Envelope bounds from Coulomb and oscillator tangents

A particle in four dimensions has H = −∇² + V with V = r^(3/2)/2 (ħ²/2m = 1). E(n, ℓ) is the level with n radial nodes and angular momentum ℓ. Enclose E(0, 0), E(1, 5) and E(2, 1).

Bounds are rounded outwards (lower ones down, upper ones up). Percentage gaps come from the rounded numbers as printed.

Here V′ = 3√r/4, and
  (r²V′)′ = 15r^(3/2)/8 ≥ 0
  (V′/r)′ = −3/(8r^(3/2)) ≤ 0
So V is convex in −1/r and concave in r². It lies above each tangent A − Z/r, with levels A − Z²/(2n + 2ℓ + 3)², and below each tangent B + ω²r², with levels B + ω(4n + 2ℓ + 4).

E(0, 0). The best Coulomb contact solves r³V′ = 9/2, near r = 1.67. At r = 25/16, Z = r²V′ = 9375/4096 and A = V + rV′ = 625/256, so E ≥ 625/256 − (3125/4096)² > 1.85. For the oscillator r³V′ = 8 near 1.97. At r = 49/25, ω² = V′/(2r) = 15/56 and B = V − rV′/2 = 343/1000, so E ≤ 343/1000 + 4√(15/56) < 2.42.

E(1, 5). The best Coulomb contact solves r³V′ = 225/2, near r = 4.19. At r = 4, Z = r²V′ = 24 and A = V + rV′ = 10, so E ≥ 10 − (8/5)² = 186/25 = 7.44. For the oscillator r³V′ = 162 near 4.65. At r = 121/25, ω² = V′/(2r) = 15/88 and B = V − rV′/2 = 1331/1000, so E ≤ 1331/1000 + 18√(15/88) < 8.77.

E(2, 1). The best Coulomb contact solves r³V′ = 81/2, near r = 3.13. At r = 49/16, Z = r²V′ = 50421/4096 and A = V + rV′ = 1715/256, so E ≥ 1715/256 − (16807/12288)² > 4.82. For the oscillator r³V′ = 98 near 4.02. At r = 4, ω² = V′/(2r) = 3/16 and B = V − rV′/2 = 1, so E ≤ 1 + 14√(3/16) = 1 + 7√3/2 < 7.07.

The bounds, and their gap as a share of the state's kinetic energy, are
level | lower | upper | numerical (uncertified) | kinetic energy (uncertified) | gap
E(0, 0) | 1.85 | 2.42 | 2.351 | 1.01 | 56%
E(1, 5) | 7.44 | 8.77 | 8.610 | 3.69 | 36%
E(2, 1) | 4.82 | 7.07 | 6.838 | 2.93 | 77%